Which operators carry a lower bound: one Ca–Ge σ bond and one Ge–H σ bond of the molecule [GeH3][Ca][GeH3]

The molecule CaGe₂H₆ (SMILES [GeH3][Ca][GeH3], with its heavy atoms numbered from the left). Bond lengths in Å: Ge1–Ca 2.64; Ge1–H5 1.52. We keep 4 electrons in 4 delocalized RHF/def2-SVP orbitals, named by their main parts, and freeze the other 86. Filled in the mean field: 1 = σ(Ge1–H5) + σ(Ge1–Ca), 2 = σ(Ge1–H5) − σ(Ge1–Ca). Empty: 3 = σ*(Ge1–Ca), 4 = σ*(Ge1–H5).

Let a_p and b_p remove an up and a down electron from orbital p, and E_pq = a_p†a_q + b_p†b_q. Then H = Σ h_pq E_pq + ½ Σ (pq|rs) (E_pq E_rs − δ_qr E_ps) is defined by these rounded integrals, with h_pq = h_qp and (pq|rs) = (qp|rs) = (rs|pq). Any others are set to zero. That can drop small repulsion integrals, apart from their mean field, which we add to h. With that and the rounding, this H is only a model of the active space. Energies are in millihartree.
h11 = −1599, h22 = −1337, h33 = −744, h44 = −915, h12 = −45, h13 = −88, h14 = 3, h23 = 119, h24 = 29, h34 = −123
(11|11) = 463, (11|22) = 343, (11|33) = 237, (11|44) = 431, (22|22) = 364, (22|33) = 256, (22|44) = 333, (33|33) = 229, (33|44) = 224, (44|44) = 447
(12|12) = 90, (13|13) = 23, (14|14) = 78, (23|23) = 27, (24|24) = 59, (34|34) = 18
(11|12) = 67, (11|13) = 25, (11|14) = −26, (11|23) = −53, (11|24) = −45, (11|34) = 57, (22|12) = −22, (22|13) = 27, (22|14) = −13, (22|23) = −35, (22|24) = 18, (22|34) = 19, (33|12) = −31, (33|13) = 18, (33|14) = 13, (33|23) = −5, (33|24) = 13, (33|34) = 4, (44|12) = 78, (44|13) = 11, (44|14) = −57, (44|23) = −52, (44|24) = −46, (44|34) = 55
(12|13) = −22, (12|14) = −44, (12|23) = −10, (12|24) = −48, (12|34) = 24, (13|14) = 26, (13|23) = −12, (13|24) = 17, (13|34) = 3, (14|23) = 8, (14|24) = 42, (14|34) = −10, (23|24) = 4, (23|34) = −11, (24|34) = −19

E₀ is the lowest energy of this finite-basis H for 4 electrons with total spin 0. ⟨H⟩ is linear in the moments γ_pq = ⟨E_pq⟩ and Γ(pq|rs) = ⟨E_pq E_rs⟩ − δ_qr γ_ps, the spin-free one- and two-electron reduced density matrices (RDMs). As H is real, we can take the state to be real, with γ_pq = γ_qp and Γ(pq|rs) = Γ(rs|pq) = Γ(qp|sr). Minimizing ⟨H⟩ over all values of the moments that meet a chosen set of necessary conditions is a semidefinite program, and gives a lower bound (the variational 2-RDM method, or bootstrap).

Our operators are the excitations E_pq, the triplet excitations M_pq = √6 b_p†a_q, the singlet pairs S_pq = b_q a_p + b_p a_q, the triplet pairs T_pq = √6 a_q a_p, the hole pairs S† and T†, and c_p = √2 a_p and c†. The square roots only clear fractions. Averaging a state over all directions of its spin leaves γ and Γ unchanged, so we always do so, for trial states too. Then γ and Γ determine the averages of our operators' products. Normal ordering gives
⟨E_pq†E_rs⟩ = δ_pr γ_qs + Γ(qp|rs)
⟨M_pq†M_rs⟩ = 3δ_pr γ_qs − Γ(qp|rs) − 2Γ(qs|rp)
⟨S_pq†S_rs⟩ = Γ(pr|qs) + Γ(ps|qr)
⟨T_pq†T_rs⟩ = Γ(pr|qs) − Γ(ps|qr)
For holes, add 2δ_pq w_rs + 2δ_rs w_pq − δ_ps w_rq − δ_rq w_ps to each Γ(pq|rs), where w = δ − γ.

The N-representability conditions that we impose are:
- Sum rules, two for the number of electrons and one for the total spin: R = Σ γ_pp − 4, R_pq = Σ_r Γ(pq|rr) − 3γ_pq and V_pq = Σ_r Γ(pr|rq) are zero.
- Box bounds: 0 ≤ γ_pp ≤ 2, 0 ≤ Γ(pp|qq) ≤ 4, and any other γ is within ±1 and Γ within ±2.
- ⟨A†A⟩ ≥ 0 for each single operator A above.
- The square O†O has ⟨O†O⟩ ≥ 0 for every real combination O of the operators in a chosen basis, so that their moment matrix ⟨A†B⟩ is positive semidefinite. It has a block for each type of operator, and the constant 1 counts as type E. Complete blocks give the P (S, T), Q (S†, T†) and G (E, M) conditions.

This H is small enough to diagonalize, so we do that first. To make a trial state, we take the main kets of the exact lowest state, and optimize and round their amplitudes. This trial state, which we don't normalize, gives an upper bound. In its kets, pq creates the singlet pair a_p†b_q† + a_q†b_p†, and pp creates a_p†b_p†.
ψ = 500|11 22⟩ − 29|22 44⟩ − 24|11 44⟩ + 19|12 44⟩ − 18|11 33⟩ − 12|22 34⟩ − 11|22 33⟩ + 8|12 34⟩ − 6|12 33⟩ + 3|11 23⟩ − 3|11 34⟩ + 3|14 23⟩ + 2|33 44⟩
Its energy is U ≈ −3867.375, and its correlation energy, counted from its first ket, is 14.4. The orbitals hold 1.99, 1.99, 0.01 and 0.02 electrons, each rounded separately. By the gap we mean U minus the lower bound, and by a gain or loss a rise or fall of the lower bound. We also use E₀ to judge our progress and decide when to stop.

We start with all 73 operators in the basis. The bound is then −3867.705, and the gap is 0.330. Adding the T1 and T2 conditions as well, ⟨O†O + OO†⟩ ≥ 0 for every cubic O, would leave 0.053. The question is which of our operators the bound needs, if we let the gap grow to a limit of about 3.3. Choices are made before rounding, and ties or very near ties are broken arbitrarily. Gains, losses and computed bounds follow from the rounded gaps, so a very small gain or loss shows as zero. Moments, matrix entries, weights and other diagnostics are each rounded from unrounded values, so they can disagree in the last digits, or show as zero when small. Numbers are computed in floating point unless they are called proved. Proved bounds are rounded outwards, and the windows between them come from the printed numbers, as do percentages. By the minimizer we mean the optimal moments, taken near their analytic centre if they aren't unique.

Leaving aside the smallest blocks:
block | operators | gap without it | gap with no other block
E | 17 | 5.04 | 18.24
M | 16 | 0.917 | 24.25
S | 10 | 0.607 | 1122
S† | 10 | 0.939 | 866
T | 6 | 0.330 | 5000
T† | 6 | 0.330 | 5000

The dual solution is a certificate: it writes ⟨H⟩ as the bound plus nonnegative terms, such as weighted squares. A term's slack is its value in ψ, so the slacks add up to the gap and show where the bound, or ψ, falls short. In a tight certificate, an operator's square can therefore have a large weight only if the operator nearly annihilates ψ. A certificate's split into squares isn't unique, so squares that we quote in different places can come from different splits.

These are some of the certificate's main squares:
weight | operator | slack
153 | E14 + 0.66 E24 + 0.25 E13 + 0.27 + … | 0.039
114 | E44 + 0.78 E11 + 0.75 E12 − 2.12 + … | 0.121
113 | S44 + 0.52 S34 + 0.12 S33 + 0.08 S12 + … | 0.023
100 | S12† − 0.57 S22† − 0.23 S14† − 0.2 S24† + … | 0.020
96 | M22 + 0.82 M33 + 0.75 M11 − 0.38 M12 + … | 0.052
92 | E23 − 0.71 E13 − 0.41 E24 − 0.11 E43 + … | 0.027
31 | S11† + 0.8 S22† − 0.3 S14† − 0.28 S24† + … | 0.015
Since E14 puts an electron into the nearly full orbital 1, it nearly annihilates ψ, and its square averages to only 0.011 there.
To see why S44 and S12 go together, note that S44|12 44⟩ = −2 S12|11 22⟩. These kets have amplitudes 19 and 500 in ψ, so they cancel in S44 + 0.076 S12. Its square averages to 0.022 in ψ, against 0.034 for S44 alone.
Since S12† puts an electron into the nearly full orbital 2, it nearly annihilates ψ, and its square averages to only 0.0076 there.

We first remove the whole of blocks T, c and c†, which leaves a gap of 0.330. We then try removing each operator in turn, and drop E33, M44, S13, S14, S24 and T34†, which add little. That leaves a gap of 0.335. From here we remove one operator at a time. Removing an operator is like adding an infinite ε to its diagonal entry in the moment matrix. As ε grows, the bound falls at the rate Z, the operator's diagonal entry in the certificate's Gram matrix. But Z shrinks as other operators take over, at first over the range r = −Z/(dZ/dε). So Zr is a rough guide to the loss. It is usually too low, and far too low if the others can't take over fully. One extra solve gives Z and r for every operator, from the interior-point solver's Hessian on the central path at a barrier weight of gap/200. The first time, we try every removal by solving again. After that we try the four with the least Zr, five at random, and those that lost least when last tried. We take the one that loses least, and the tables show it with a random sample of the others that we tried.

Next we remove these, with the gap after each: T12† → 0.340; T23† → 0.346; M32 → 0.352.

With 50 operators left, the gap is 0.352. We try 9 removals, and show 7.
operator | Z | r | Zr | loss
M13 | 7.7 | 0.0024 | 0.018 | 0.017
M21 | 8.4 | 0.0057 | 0.048 | 0.087
M23 | 2.1 | 0.0051 | 0.011 | 0.021
S23 | 3.0 | 0.0024 | 0.007 | 0.022
S33 | 14 | 0.0012 | 0.017 | 0.126
S23† | 3.7 | 0.0020 | 0.007 | 0.030
S34† | 0.10 | 0.33 | 0.033 | 0.039
We remove M13.

With 49 operators left, the gap is 0.369. We try 15 removals, and show 6.
operator | Z | r | Zr | loss
M23 | 4.0 | 0.0091 | 0.036 | 0.092
M24 | 16 | 0.0058 | 0.093 | 0.184
M31 | 0.019 | 2.8 | 0.053 | 0.101
S23 | 3.8 | 0.0022 | 0.008 | 0.026
S24† | 26 | 0.0019 | 0.049 | 0.079
S34† | 0.11 | 0.45 | 0.050 | 0.095
We remove S23.
The new minimizer has Γ(13|23) = 0.030 (0.024 in ψ; coefficient −24 in ⟨H⟩, counting every term with this moment) and Γ(23|33) = −0.0009 (−0.0004 in ψ; coefficient −10 in ⟨H⟩). For A = S33, B = S23, C = S44 and D = S12,
⟨A†A⟩ = 2Γ(33|33) = 0.00888
⟨A†B⟩ = 2Γ(23|33) = −0.00179, ⟨B†B⟩ = Γ(22|33) + Γ(23|32) = 0.0022
⟨A†C⟩ = 2Γ(34|34) = 0.00867, ⟨B†C⟩ = 2Γ(24|34) = 0.00011, ⟨C†C⟩ = 2Γ(44|44) = 0.0357
⟨A†D⟩ = 2Γ(13|23) = 0.0605, ⟨B†D⟩ = Γ(12|23) + Γ(13|22) = −0.0033, ⟨C†D⟩ = 2Γ(14|24) = −0.1391, ⟨D†D⟩ = Γ(11|22) + Γ(12|21) = 1.98
So O = A + 0.6B − 0.5C − 0.06D has ⟨O†O⟩ = −0.00053, against 0.0014 in ψ.

With 48 operators left, the gap is 0.395. We try 10 removals, and show 5.
operator | Z | r | Zr | loss
E41 | 1.4 | 0.26 | 0.36 | 1.131
E43 | 7.4 | 0.0030 | 0.022 | 0.050
M14 | 6.5 | 0.0029 | 0.019 | 0.063
M31 | 0.016 | 2.4 | 0.038 | 0.086
S14† | 28 | 0.00078 | 0.022 | 0.060
We remove E43, which moves an electron from σ*(Ge1–Ca) to σ*(Ge1–H5).

With 47 operators left, the gap is 0.445. We try 9 removals, and show 8.
operator | Z | r | Zr | loss
E21 | 7.1 | 0.0038 | 0.027 | 0.052
E42 | 1.1 | 0.52 | 0.57 | 1.039
E44 | 142 | 0.0056 | 0.80 | 0.646
M14 | 9.5 | 0.0036 | 0.034 | 0.492
M24 | 18 | 0.011 | 0.20 | 1.298
S14† | 23 | 0.0011 | 0.025 | 0.070
S23† | 5.7 | 0.0023 | 0.013 | 0.053
T24† | 12 | 0.0067 | 0.080 | 0.107
We remove E21.

Next we remove E32, which leaves a gap of 0.587.

With 45 operators left, the gap is 0.587. We try 11 removals, and show 7.
operator | Z | r | Zr | loss
E41 | 1.5 | 0.85 | 1.3 | 1.588
M14 | 14 | 0.0073 | 0.10 | 1.165
S13† | 22 | 0.0043 | 0.095 | 0.304
S14† | 13 | 0.0023 | 0.030 | 0.091
S23† | 22 | 0.0021 | 0.046 | 3.12
T14† | 33 | 0.0058 | 0.19 | 0.111
T24† | 15 | 0.011 | 0.17 | 0.111
We remove S14†.
The new minimizer has Γ(12|43) = −0.0045 (−0.0069 in ψ; coefficient 48 in ⟨H⟩) and Γ(12|33) = 0.0027 (0.0012 in ψ; coefficient −62 in ⟨H⟩). For A = S13†, B = S23† and C = S14†,
⟨A†A⟩ = 2 − γ11 − γ33 + Γ(11|33) + Γ(13|31) = 0.0112
⟨A†B⟩ = −γ12 + Γ(12|33) + Γ(13|32) = 0.0087, ⟨B†B⟩ = 2 − γ22 − γ33 + Γ(22|33) + Γ(23|32) = 0.0074
⟨A†C⟩ = −γ34 + Γ(11|34) + Γ(13|41) = −0.0038, ⟨B†C⟩ = Γ(12|43) + Γ(13|42) = 0.0004, ⟨C†C⟩ = 2 − γ11 − γ44 + Γ(11|44) + Γ(14|41) = 0.0028
So O = A − B + 0.9C has ⟨O†O⟩ = −0.0041, against 0.0019 in ψ.

With 44 operators left, the gap is 0.678. We try 15 removals, and show 8.
operator | Z | r | Zr | loss
E11 | 82 | 0.0085 | 0.70 | 1.532
E31 | 0.49 | 2.6 | 1.3 | 1.455
E34 | 17 | 0.036 | 0.61 | 1.349
M23 | 3.5 | 0.010 | 0.035 | 0.083
M43 | 3.4 | 0.019 | 0.065 | 2.65
S12 | 0.45 | 0.40 | 0.18 | 0.149
T14† | 36 | 0.0059 | 0.21 | 0.176
T24† | 14 | 0.013 | 0.18 | 0.171
We remove M23.
The new minimizer has Γ(23|33) = −0.0030 (−0.0004 in ψ; coefficient −10 in ⟨H⟩) and Γ(22|23) = 0.0137 (0.0118 in ψ; coefficient −70 in ⟨H⟩). For A = M22, B = M11, C = M23 and D = M33,
⟨A†A⟩ = 3γ22 − 3Γ(22|22) = 0.0073
⟨A†B⟩ = −Γ(11|22) − 2Γ(12|21) = −0.0077, ⟨B†B⟩ = 3γ11 − 3Γ(11|11) = 0.009
⟨A†C⟩ = 3γ23 − 3Γ(22|23) = −0.0038, ⟨B†C⟩ = −Γ(11|23) − 2Γ(12|31) = −0.0039, ⟨C†C⟩ = 3γ33 − 2Γ(22|33) − Γ(23|32) = 0.014
⟨A†D⟩ = −Γ(22|33) − 2Γ(23|32) = 0.0014, ⟨B†D⟩ = −Γ(11|33) − 2Γ(13|31) = −0.0021, ⟨C†D⟩ = −3Γ(23|33) = 0.0090, ⟨D†D⟩ = 3γ33 − 3Γ(33|33) = 0.006
So O = A + 0.8B + 0.8C − 0.8D has ⟨O†O⟩ = −0.0086, against 0.0089 in ψ.

With 43 operators left, the gap is 0.761. We try 11 removals, and show 6.
operator | Z | r | Zr | loss
E23 | 15 | 0.0062 | 0.093 | 1.584
E24 | 100 | 0.0061 | 0.61 | 1.642
M34 | 8.6 | 0.029 | 0.25 | 0.278
M41 | 0.091 | 1.0 | 0.091 | 0.183
S12 | 0.47 | 0.38 | 0.18 | 0.154
S34 | 32 | 0.0036 | 0.12 | 0.128
We remove S34, which takes a singlet pair from σ*(Ge1–Ca) and σ*(Ge1–H5).
The new minimizer has Γ(33|34) = 0.0023 (0.0009 in ψ; coefficient 8 in ⟨H⟩) and Γ(13|23) = 0.040 (0.024 in ψ; coefficient −24 in ⟨H⟩). For A = S33, B = S34, C = S12 and D = S22,
⟨A†A⟩ = 2Γ(33|33) = 0.0122
⟨A†B⟩ = 2Γ(33|34) = 0.0046, ⟨B†B⟩ = Γ(33|44) + Γ(34|43) = 0.0057
⟨A†C⟩ = 2Γ(13|23) = 0.080, ⟨B†C⟩ = Γ(13|24) + Γ(14|23) = −0.054, ⟨C†C⟩ = Γ(11|22) + Γ(12|21) = 1.98
⟨A†D⟩ = 2Γ(23|23) = −0.153, ⟨B†D⟩ = 2Γ(23|24) = −0.001, ⟨C†D⟩ = 2Γ(12|22) = −0.01, ⟨D†D⟩ = 2Γ(22|22) = 3.97
So O = A − 0.9B − 0.07C + 0.04D has ⟨O†O⟩ = −0.0055, against 0.0014 in ψ.

With 42 operators left, the gap is 0.889. We try 9 removals, and show 6.
operator | Z | r | Zr | loss
E11 | 83 | 0.011 | 0.91 | 2.48
M31 | 0.035 | 2.6 | 0.091 | 0.150
M34 | 2.6 | 0.040 | 0.10 | 0.156
S12 | 0.14 | 0.35 | 0.049 | 0.039
S33 | 5.2 | 0.0021 | 0.011 | 0.109
S22† | 85 | 0.058 | 4.9 | 2.47
We remove S12.
The new minimizer has Γ(24|24) = −0.109 (−0.095 in ψ; coefficient 59 in ⟨H⟩). For A = S44, B = S12, C = S11 and D = S22,
⟨A†A⟩ = 2Γ(44|44) = 0.0338
⟨A†B⟩ = 2Γ(14|24) = −0.142, ⟨B†B⟩ = Γ(11|22) + Γ(12|21) = 1.98
⟨A†C⟩ = 2Γ(14|14) = −0.235, ⟨B†C⟩ = 2Γ(11|12) = −0.01, ⟨C†C⟩ = 2Γ(11|11) = 3.96
⟨A†D⟩ = 2Γ(24|24) = −0.219, ⟨B†D⟩ = 2Γ(12|22) = −0.01, ⟨C†D⟩ = 2Γ(12|12) = 0.02, ⟨D†D⟩ = 2Γ(22|22) = 3.97
So O = A + 0.07B + 0.06C + 0.06D has ⟨O†O⟩ = −0.0023, against 0.00072 in ψ.

With 41 operators left, the gap is 0.928. We try 8 removals.
operator | Z | r | Zr | loss
E34 | 17 | 0.037 | 0.63 | 3.69
M31 | 0.044 | 2.9 | 0.13 | 0.184
S11 | 0.044 | 1.6 | 0.070 | 0.102
S22 | 0.060 | 1.4 | 0.084 | 0.104
S33 | 8.4 | 0.0094 | 0.079 | 0.104
S44 | 5.3 | 0.013 | 0.069 | 0.104
S12† | 175 | 0.018 | 3.2 | 3.65
S24† | 20 | 0.0062 | 0.12 | 0.264
We remove S11.
The new minimizer has Γ(34|34) = −0.0012 (0.004 in ψ; coefficient 18 in ⟨H⟩), Γ(11|11) = 1.98, Γ(12|12) = 0.01, Γ(13|13) = −0.058, Γ(14|14) = −0.119, Γ(22|22) = 1.98, Γ(23|23) = −0.078, Γ(24|24) = −0.110, Γ(33|33) = 0.0060 and Γ(44|44) = 0.017. For O = S33 + 0.9 S44 + 0.1 S11 + 0.1 S22,
⟨O†O⟩ = 2Γ(33|33) + 1.62Γ(44|44) + 0.02Γ(11|11) + 0.02Γ(22|22) + 3.6Γ(34|34) + 0.4Γ(13|13) + 0.4Γ(23|23) + 0.36Γ(14|14) + 0.36Γ(24|24) + 0.04Γ(12|12) = 0.119 (diagonal) − 0.141 (cross terms) = −0.022, against 0.0085 in ψ.

Next we remove these, with the gap after each: S22 → 1.032; S33 → 1.032; S44 → 1.032.

With 37 operators left, the gap is 1.032. We try 9 removals, and show 8.
operator | Z | r | Zr | loss
E12 | 80 | 0.023 | 1.8 | 4.33
E44 | 149 | 0.016 | 2.4 | 5.59
M31 | 0.039 | 2.9 | 0.11 | 0.163
M34 | 3.3 | 0.048 | 0.16 | 30.3
S11† | 70 | 0.022 | 1.5 | 6.76
S23† | 32 | 0.0037 | 0.12 | 3.58
T13† | 9.4 | 0.028 | 0.26 | 0.176
T14† | 28 | 0.011 | 0.31 | 0.176
We remove M31.

Next we remove M41, which leaves a gap of 1.305.

With 35 operators left, the gap is 1.305. We try 10 removals, and show 8.
operator | Z | r | Zr | loss
E31 | 0.52 | 1.8 | 0.94 | 1.98
E34 | 14 | 0.032 | 0.45 | 15.29
M11 | 18 | 0.0064 | 0.12 | 0.238
M34 | 3.3 | 0.036 | 0.12 | 30.2
M42 | 0.061 | 2.5 | 0.15 | 0.268
S11† | 88 | 0.056 | 4.9 | 14.71
T13† | 10 | 0.021 | 0.21 | 0.174
T24† | 7.2 | 0.014 | 0.10 | 0.134
We remove T24†. That makes the constant matter more: its loss rises from 1.90 to 3.25.
The new minimizer has γ12 = −0.0062 (−0.0081 in ψ; coefficient −90 in ⟨H⟩) and γ33 = 0.010 (0.006 in ψ). For A = T14†, B = T13† and C = T24†,
⟨A†A⟩ = 6 − 3γ11 − 3γ44 + Γ(11|44) − Γ(14|41) = 0.011
⟨A†B⟩ = −3γ34 + Γ(11|34) − Γ(13|41) = −0.0177, ⟨B†B⟩ = 6 − 3γ11 − 3γ33 + Γ(11|33) − Γ(13|31) = 0.029
⟨A†C⟩ = −3γ12 + Γ(12|44) − Γ(14|42) = −0.0059, ⟨B†C⟩ = Γ(12|34) − Γ(14|32) = −0.007, ⟨C†C⟩ = 6 − 3γ22 − 3γ44 + Γ(22|44) − Γ(24|42) = 0.008
So O = A + 0.7B + 0.7C has ⟨O†O⟩ = −0.011, against 0.0012 in ψ.

With 34 operators left, the gap is 1.439. We try 9 removals, and show 6.
operator | Z | r | Zr | loss
E13 | 21 | 0.0069 | 0.14 | 12.84
E44 | 156 | 0.020 | 3.1 | 10.76
M11 | 14 | 0.0041 | 0.057 | 0.207
M21 | 24 | 0.051 | 1.2 | 1.507
S33† | 0.59 | 28 | 17 | 55.8
T13† | 5.0 | 0.014 | 0.070 | 0.040
We remove T13†.
The new minimizer has γ33 = 0.010 (0.006 in ψ) and Γ(11|34) = 0.000 (0.003 in ψ; coefficient 114 in ⟨H⟩). For A = T14† and B = T13†,
⟨A†A⟩ = 6 − 3γ11 − 3γ44 + Γ(11|44) − Γ(14|41) = 0.0095
⟨A†B⟩ = −3γ34 + Γ(11|34) − Γ(13|41) = −0.0209, ⟨B†B⟩ = 6 − 3γ11 − 3γ33 + Γ(11|33) − Γ(13|31) = 0.027
So O = A + 0.7B has ⟨O†O⟩ = −0.0065, against 0.0046 in ψ.

Next we remove T14†, which leaves a gap of 1.479.

With 32 operators left, the gap is 1.479. We try 11 removals, and show 7.
operator | Z | r | Zr | loss
E13 | 23 | 0.0066 | 0.15 | 12.80
E14 | 216 | 0.031 | 6.7 | 3.56
E22 | 18 | 0.018 | 0.32 | 0.535
M11 | 11 | 0.0046 | 0.051 | 0.199
M12 | 34 | 0.076 | 2.6 | 2.11
S11† | 89 | 0.068 | 6.1 | 15.17
S24† | 27 | 0.016 | 0.43 | 1.065
We remove M11. That makes E11 matter more: its loss rises from 5.46 to 7.86.
The new minimizer has γ14 = 0.012 (0.000 in ψ; coefficient 6 in ⟨H⟩) and Γ(12|24) = −0.008 (0.000 in ψ; coefficient −96 in ⟨H⟩). For A = M11, B = M22, C = M43 and D = M14,
⟨A†A⟩ = 3γ11 − 3Γ(11|11) = 0.0066
⟨A†B⟩ = −Γ(11|22) − 2Γ(12|21) = −0.0081, ⟨B†B⟩ = 3γ22 − 3Γ(22|22) = 0.0069
⟨A†C⟩ = −Γ(11|34) − 2Γ(13|41) = −0.0018, ⟨B†C⟩ = −Γ(22|34) − 2Γ(23|42) = 0.0048, ⟨C†C⟩ = 3γ33 − 2Γ(33|44) − Γ(34|43) = 0.011
⟨A†D⟩ = 3γ14 − 3Γ(11|14) = 0.0114, ⟨B†D⟩ = −2Γ(12|24) − Γ(14|22) = −0.0053, ⟨C†D⟩ = −3Γ(14|34) = −0.018, ⟨D†D⟩ = 3γ44 − 2Γ(11|44) − Γ(14|41) = 0.046
So O = A + 0.9B − 0.6C − 0.4D has ⟨O†O⟩ = −0.0080, against 0.012 in ψ.

With 31 operators left, the gap is 1.678. We try 10 removals, and show 6.
operator | Z | r | Zr | loss
E13 | 20 | 0.0093 | 0.19 | 15.11
E22 | 15 | 0.016 | 0.24 | 0.485
E24 | 122 | 0.021 | 2.6 | 6.72
E42 | 1.3 | 1.8 | 2.3 | 3.88
M42 | 0.065 | 2.1 | 0.14 | 0.240
S23† | 34 | 0.0045 | 0.15 | 5.77
We remove M42. That makes S44† matter more: its loss rises from 8.10 to 11.08.

With 30 operators left, the gap is 1.918. We try 12 removals, and show 6.
operator | Z | r | Zr | loss
E14 | 226 | 0.050 | 11 | 36.0
E22 | 13 | 0.022 | 0.29 | 0.547
M12 | 31 | 0.065 | 2.0 | 2.27
M22 | 21 | 0.016 | 0.34 | 0.881
M24 | 5.8 | 0.022 | 0.13 | 2.18
M33 | 28 | 0.032 | 0.90 | 1.018
We remove E22. That makes M14 matter more: its loss rises from 1.40 to 2.37.

Every removal that we try now would take the gap past our limit, so we stop. A check of all the removals shows that the cheapest, of M22, would raise it to 3.44. We end with these 29 operators, for which the bound is −3869.840 and the gap is 2.465:
Block E: all but E21, E22, E32, E33 and E43
Block M: M12, M14, M21, M22, M24, M33, M34, M43
Block S†: all but S14†

Losses don't add. Two operators that can stand in for each other lose more together than the sum, and two that need each other lose less. We try a random 40 of the 297 pairs that share an orbital or a block. These are the three that lose most relative to the sum, the two that lose least, and three more at random:
A | B | without A | without B | without both
E12 | M24 | 13.23 | 3.67 | 252.7
E34 | E42 | 20.14 | 3.89 | 26.60
E41 | S44† | 5.07 | 11.83 | 162.7
E42 | M14 | 3.89 | 2.37 | 8.98
M12 | M21 | 2.08 | 1.58 | 2.46
M12 | M34 | 2.08 | 29.6 | 30.4
M21 | S11† | 1.58 | 16.03 | 203.6
M24 | M43 | 3.67 | 31.6 | 32.5

For comparison, a greedy search upwards from an empty basis picks these, with the gap after each: S12†, S13†, S14† and S24† → 3774; S11†, S34† and S44† → 2275; S22† → 1600; S23† → 1131; S33† → 866; M14, M21, M23 and M24 → 364; M43 → 235.2; M33 → 104.2; M34 → 55.2; M31 → 26.99; M32 → 21.17; M42 → 16.65; M41 → 13.29; T14 and T24 → 8.81; M22 → 7.73; T13 → 6.74; E24, E31 and E42 → 4.99; E14 → 4.57.

For a proof in whole numbers, we take the conditions that we chose, and leave out operators or split blocks wherever that loses little. We then search for whole numbers near their sum-of-squares certificate for 20⟨H⟩, by lattice reduction and simulated annealing, having found nothing good enough for 10⟨H⟩. Each Gram matrix Z below is given by its lower triangle. It is positive semidefinite, since in Gaussian elimination every pivot is positive, and so Σ Z_AB ⟨A†B⟩ ≥ 0.

1: 7981
E14: 1124 4901
E24: 2411 1910 2200
E44: −3970 −1157 −1263 2123
E11: −4007 −579 −1206 1996 2012
E12: −3763 −967 −1242 2013 1891 1951
E13: 429 489 590 −380 −212 −455 809
E23: 1517 −296 10 −803 −763 −796 264 634
E34: −1496 −60 −478 668 750 613 60 −196 361
E41: 188 370 210 −137 −95 −127 79 1 −21 32
E42: 157 292 202 −103 −79 −96 56 −18 −27 26 23
E31: 67 229 125 −59 −34 −54 40 −18 −6 19 16 12
Pivots: 7981, 4743, 952, 54, 0.08, 11, 174, 29, 25, 0.03, 0.01, 0.04

M22: 601
M12: −398 592
M21: −221 518 508
M33: 217 −327 −290 383
M43: 122 −58 0 221 332
M14: 225 26 125 −36 77 201
M24: −118 −94 −149 156 97 −142 184
M34: −190 133 82 −113 −52 −59 23 74
Pivots: 601, 328, 6.2, 201, 51, 6.8, 3.4, 0.03

S12†: 4241
S22†: −161 1740
S11†: 712 1227 1527
S24†: −525 −272 −189 963
S13†: −99 298 202 504 716
S23†: −1 −308 −193 −78 −500 501
S44†: 169 194 205 −52 26 −31 32
S33†: −111 135 95 −12 9 −8 12 14
S34†: 159 49 106 7 32 −21 15 1 12
Pivots: 4241, 1734, 500, 825, 310, 7.0, 0.06, 0.04, 0.008

Sum rules: −10826 R + 1885 R11 − 1474 R12 + 1082 R13 + 384 R14 + 2934 R22 − 396 R23 + 874 R24 + 2119 R33 + 780 R34 + 3131 R44 − 2321 V11 − 2476 V12 − 398 V13 − 76 V14 − 971 V22 + 228 V23 + 226 V24 + 1244 V33 + 24 V34 − 851 V44
Subtract the averages of all these from 20⟨H⟩. For example, these coefficients of 20⟨H⟩ split as follows:
Γ(12|21): 1800 = 1951 (E) − 1100 (M) + 4241 (S†) − 3292 (sum rules)
Γ(12|44): 3120 = 4026 (E) + 568 (M) − 1474 (sum rules)
Γ(14|14): 1560 = 740 (E) + 820 (S†)
Γ(14|24): 1680 = 1004 (E) + 676 (S†)
Γ(24|24): 1180 = 404 (E) + 776 (S†)
The remainder is −77403 + 20Γ(11|33) + 14Γ(11|44) + 48Γ(33|33) + 30Γ(33|44) + 3Γ(44|44), which by the box bounds is at least −77403.
So E₀ ≥ −77403/20. The computed bound was −3869.840, so this shorter proof gives up 0.310.

With the trial state, we have proved −3870.150 ≤ E₀ ≤ −3867.375, a window of 2.775, or 19% of ψ's correlation energy. Our earlier diagonalization gave E₀ ≈ −3867.428, so the lower bound is off by 2.722 and the upper by 0.053.